The spin of six strongly repelling electrons on a seven-site cluster with 10 bonds

The seven sites have one orbital each, and the 10 bonds are 1–2–…–7, 1–3, 1–5, 1–7 and 3–6. The Hamiltonian is H = −t Σ hᵢⱼ + U Σ nᵢ↑nᵢ↓, where hᵢⱼ = Σσ (c†ᵢσ cⱼσ + h.c.) hops along a bond. Here t = −1, so energies are in units of |t|.

This finite Hubbard model holds six electrons, and E(S) is its lowest energy with total spin S. Which spin does the ground state have at large U, and from which U on can that be proved?

Each U that suffices for the proof is rounded up, as are bounds marked ≤, and any U up to which a trial state wins is rounded down. Ratios and percentages come from the printed numbers.

The one-electron levels are −2.73205, −1.31627, −0.57942, 0, 0.73205, 0.86537 and 3.03032. The fully polarized state fills the lowest six, for an energy of −3.0303 at any U. There is one hole, and the product of the matrix elements −t is positive around every loop, so Nagaoka's theorem puts that state among the lowest at U = ∞. Let T be the hopping, P project on states with no doubly occupied site, and Q = 1 − P. At U = ∞ only PTP is left.

S | multiplets in P | in Q | lowest of T | lowest of PTP
0 | 35 | 455 | −9.2555 | −2.6646
1 | 63 | 525 | −8.6761 | −2.8206
2 | 35 | 105 | −6.6277 | −2.9391
3 | 7 | 0 | −3.0303 | −3.0303

The septet wins at U = ∞, and since that state feels no repulsion, its energy E* ≈ −3.0303 is an upper bound at every U. For another spin, let γ be the height of PTP above E*, and κ the depth of T below E*, so that Q(H − E*)Q ≥ U − κ. With B = QTP, the Schur complement shows that this spin lies above E* once U > κ + ‖B(PTP − E*)⁻¹B†‖, and more crudely once U > κ + ‖B‖²/γ. For S = 2 the crude value is about 3.5974 + 14.24/0.0912. Keeping all of QHQ gives the exact U at which the spin passes E*. Each value is rounded up and verified (0.2 s in all), and covers every larger U.

S | κ | γ | ‖B‖² | U that suffices: crude | with the resolvent | with all of QHQ
0 | 6.2252 | 0.3657 | 23.35 | 70.1 | 38.5 | 31.5
1 | 5.6458 | 0.2097 | 20.20 | 102 | 44.6 | 38.3
2 | 3.5974 | 0.0912 | 14.24 | 160 | 44.5 | 40

So the ground state is a septet for every U ≥ 40. The crude test asks for 4.0 times that, and the resolvent for 1.12 times. Trial states show where full polarization fails. Moving the top electron to the lowest orbital with its spin reversed gains 3.5974, and costs U times the double occupancy Σ⟨nᵢ↑⟩⟨nᵢ↓⟩ = 2×0.699×0.197 + 2×0.878×0.106 + 2×0.662×0.197 ≈ 0.722. A Gutzwiller factor g on the doubly occupied amplitudes trades one for the other.

g | ⟨T⟩ − E* ≤ | double occupancy ≤ | beats E* for U <
1 | −3.5974 | 0.72230 | 4.98
0.7 | −3.4185 | 0.56034 | 6.10
0.5 | −2.9124 | 0.39403 | 7.39
0.3 | −1.8021 | 0.18968 | 9.50
0.2 | −0.9763 | 0.09424 | 10.35
0.1 | −0.0278 | 0.02535 | 1.09
0.05 | 0.4570 | 0.00647 | never

The best state with one reversed spin beats E* up to U = 39.9. The threshold for full polarization therefore lies between 39.9 and 40. The table's best Gutzwiller state gets to 26% of the latter. Uncertified values of E(S) − E*, for the spins that depend on U, are:

U | S = 0 | S = 1 | S = 2
1 | −5.037 | −4.568 | −2.918
2 | −4.078 | −3.668 | −2.336
5 | −2.266 | −1.959 | −1.200
10 | −1.032 | −0.860 | −0.482
20 | −0.273 | −0.254 | −0.142
50 | 0.149 | 0.059 | 0.022
100 | 0.263 | 0.144 | 0.058

Other electron numbers N < 7 go the same way.

N | E* | other S | κ | γ | ‖B‖² | U with the resolvent | with all of QHQ
2 | −4.4617 (S = 0) | 1 | −0.4134 | 0.4134 | 0.00 | 0 | 0
3 | −5.3146 (S = 1/2) | 3/2 | −0.6869 | 0.6869 | 0.00 | 0 | 0
4 | −5.2866 (S = 0) | 1 | 2.0732 | 0.0512 | 15.36 | 143 | 139
4 | the same | 2 | −0.6589 | 0.6589 | 0.00 | 0 | 0
5 | −4.2899 (S = 1/2) | 3/2 | 3.0699 | 0.0488 | 15.20 | 148 | 143
5 | the same | 5/2 | −0.3942 | 0.3942 | 0.00 | 0 | 0